Spectral gap of a quantum graph with eight vertices and 16 wires

The wires are AB, AD, AE, BC, BD, BE, CD, GH of length 1; AG, AH, BF, CF, CH, DE, EF, FG of length 2. The Hamiltonian is −d²/dx², with ψ continuous and outgoing slopes that add up to zero at each vertex, so λ₁ = 0. Bound the gap λ₂. Does deleting a wire raise it or lower it?

Bounds are rounded outwards (lower ones down, upper ones up). Percentages and ratios come from the printed bounds.

No single cut disconnects the graph, so rearrangement compares it with a ring of the same length 24: λ₂ ≥ π²/144 ≥ 0.0685.

From above, take ψ linear on each wire, with A = 0, B = −5, C = −2, D = −5, E = −6, F = −2, G = 12, H = 12.

wire | ℓ | ∫ψ′² | ∫ψ | ∫ψ²
AB | 1 | 25 | −5/2 | 25/3
AD | 1 | 25 | −5/2 | 25/3
AE | 1 | 36 | −3 | 12
AG | 2 | 72 | 12 | 96
AH | 2 | 72 | 12 | 96
BC | 1 | 9 | −7/2 | 13
BD | 1 | 0 | −5 | 25
BE | 1 | 1 | −11/2 | 91/3
BF | 2 | 9/2 | −7 | 26
CD | 1 | 9 | −7/2 | 13
CF | 2 | 0 | −4 | 8
CH | 2 | 98 | 10 | 248/3
DE | 2 | 1/2 | −11 | 182/3
EF | 2 | 8 | −8 | 104/3
FG | 2 | 98 | 10 | 248/3
GH | 1 | 0 | 12 | 144
all | 24 | 458 | 1/2 | 2222/3

With its mean removed, λ₂ ≤ 458/(2222/3 − (1/2)²/24) = 14656/23701 ≤ 0.6184.

On all such functions, ∫ψ′² − 0.6∫ψ² has the diagonal (2.6, 3.3, 1.8, 2.5, 1.8, 0.4, 1, 1) and the off-diagonals −1.1 for ℓ = 1 and −0.7 for ℓ = 2. Of its pivots 2.60, 2.83, 1.37, −0.953, 8.34, 1.02, 0.866, 0.090, one is negative, so these functions' gap exceeds 0.6. The rest of a general ψ vanishes at the vertices, adds its energy without a cross term, and costs at least π²/4. By Cauchy–Schwarz, 1/λ₂ ≤ 1/0.6 + 4/π², so λ₂ ≥ 0.4826. Dividing the wires into equal elements, the same two arguments give:

length | nodes | lower | upper | width/upper | time
1 | 16 | 0.537 | 0.569 | 5.6% | 1 ms
1/2 | 40 | 0.5417 | 0.5493 | 1.4% | 2 ms
1/4 | 88 | 0.5427 | 0.5447 | 0.37% | 4 ms
1/8 | 184 | 0.54302 | 0.54350 | 0.088% | 20 ms

On a wire of length ℓ, a solution of energy k² is fixed by its end values, which allows an exact count. The number of levels below k² is Σ⌊kℓ/π⌋ plus the number of negative Gaussian pivots of the vertex matrix with diagonal Σ cot kℓ and off-diagonals −1/sin kℓ.

Here every kℓ is below π, so only the pivots count.

k | pivots, A to H | count
0.73696 | 3.50, 3.87, 1.83, −1.30, 11.5, 1.31, 1.10, 1.5×10⁻⁵ | 1
0.73697 | 3.50, 3.87, 1.83, −1.30, 11.5, 1.31, 1.10, −0.00012 | 2

The count alone gives 0.543110 ≤ λ₂ ≤ 0.543125, and its lower bound is 7.9 times the first one.

Deleting a wire removes both a connection and some length. The same count is repeated for each wire.

deleted | trial ψ at its vertices | new λ₂ ≥ | new λ₂ ≤ | change of midpoint
CH | −2, 12 | 0.44037 | 0.44038 | −19%
FG | −2, 12 | 0.39913 | 0.39914 | −27%
AG | 0, 12 | 0.48365 | 0.48366 | −11%
AH | 0, 12 | 0.49186 | 0.49187 | −9.4%
AE | 0, −6 | 0.46800 | 0.46801 | −14%
AB | 0, −5 | 0.49534 | 0.49535 | −8.8%
AD | 0, −5 | 0.49591 | 0.49592 | −8.7%
EF | −6, −2 | 0.51512 | 0.51513 | −5.2%
BC | −5, −2 | 0.52383 | 0.52385 | −3.5%
BF | −5, −2 | 0.53343 | 0.53344 | −1.8%
CD | −2, −5 | 0.51805 | 0.51806 | −4.6%
BE | −5, −6 | 0.55714 | 0.55715 | +2.6%
DE | −5, −6 | 0.57221 | 0.57222 | +5.4%
BD | −5, −5 | 0.55464 | 0.55465 | +2.1%
CF | −2, −2 | 0.54914 | 0.54915 | +1.1%
GH | 12, 12 | 0.44880 | 0.44881 | −17%

Among these, the largest rise is 5.4%, for DE, and the largest fall is 27%, for FG.